Bound states of a waveguide link with two leads

· · · · A →
· · · B C ·
D E · F · ·
G H I J K ·
L M · · N →

The lettered columns are 1, 2, 2, 1 and 1 wide, and the rows, from the top, 2, 1, 1, 2 and 2 high. Each arrow continues its row or column to infinity. With hard walls, bound the eigenvalues λₙ of −∇² below the continuum.

Bounds are rounded outwards (lower ones down, upper ones up). Gaps and binding energies come from the printed numbers.

The leads are 2 wide, so the continuum's edge is π²/4 = 2.467401. Hersch's method gives each shared border its own number p, and adds p∫ψ² over that border to the energy on one side and −p∫ψ² on the other, which changes nothing in total. Each piece then separates into intervals with these Robin coefficients at their ends (∞ at walls), and λ₁ is at least the lowest piece's level. The table gives each interval's two coefficients and its ground state, with rounded constants and coordinates measured within the piece, and adds up the exact levels, each rounded down.

piece | x ends: ground state | y ends: ground state | level ≥
A | (∞, 1.12): sin(2.07x) | (−1.75, ∞): sinh(1.75(2−y)) | 4.273 − 3.052 = 1.221
B | (∞, 2.02): sin(2.29x) | (−2.08, ∞): sinh(2.01(1−y)) | 5.257 − 4.025 = 1.232
C | (−2.02, ∞): sinh(1.94(1−x)) | (∞, 1.75): sin(2.24y) | −3.756 + 4.995 = 1.239
D | (∞, −0.87): sin(0.616x) | (−0.7, ∞): sin(0.921(1−y)) | 0.380 + 0.847 = 1.227
E | (0.87, ∞): sin(1.12(2−x)) | (−1, ∞): (1−y) | 1.246
F | (∞, ∞): sin(πx) | (−2.93, 2.08): cosh(2.93(1−y) + 0.89) | 9.869 − 8.602 = 1.267
G | (∞, −0.69): sin(0.935x) | (0.19, 0.7): cos(0.591y − 0.31) | 0.874 + 0.348 = 1.222
H | (0.69, 1.11): cos(0.818x − 0.70) | (0.46, 1): cos(0.743y − 0.55) | 0.669 + 0.552 = 1.221
I | (−1.11, 0.84): cosh(1.11(2−x) + 0.98) | (∞, ∞): sin(πy/2) | −1.241 + 2.467 = 1.226
J | (−0.84, 1.11): sinh(0.781(1−x) + 0.87) | (∞, 2.93): sin(1.35y) | −0.610 + 1.834 = 1.224
K | (−1.11, ∞): sinh(0.581(1−x)) | (1.75, ∞): sin(1.26(2−y)) | −0.338 + 1.585 = 1.247
L | (∞, −0.71): sin(0.906x) | (∞, −0.19): sin(0.641y) | 0.821 + 0.411 = 1.232
M | (0.71, ∞): sin(1.08(2−x)) | (∞, −0.46): sin(0.243y) | 1.159 + 0.059 = 1.218
N | (∞, 1.12): sin(2.07x) | (∞, −1.75): sinh(1.75y) | 4.273 − 3.052 = 1.221

The leads at A and N, with p = −1.12, have π²/4 − 1.12² ≥ 1.213. So λ₁ ≥ 1.213.

Cutting off a lead 1.5 widths down with a Robin wall of coefficient κ leaves a tail that costs at least its threshold minus κ². So λₙ is at least the smaller of that and the cut region's n-th level, which finite elements bound by Lehmann–Goerisch. The same functions, with tails that decay at the rate κ, give upper bounds. Binding is the edge minus the upper bound.

n | κ | lower | upper | binding/edge | gap/binding
1 | 1.084 | 1.29193 | 1.29195 | 47.6% | 0.0017%

Neumann cuts at the arrows' tails leave level 2 at or above 2.517, so exactly one level lies below the edge. The maps give the trial probabilities in percent (uncertified).

n = 1, with under 1% in the leads:
 ·  ·  ·  · <1
 ·  ·  · <1 <1
 1  4  · <1  ·
 9 59  4 <1 <1
 4 19  ·  · <1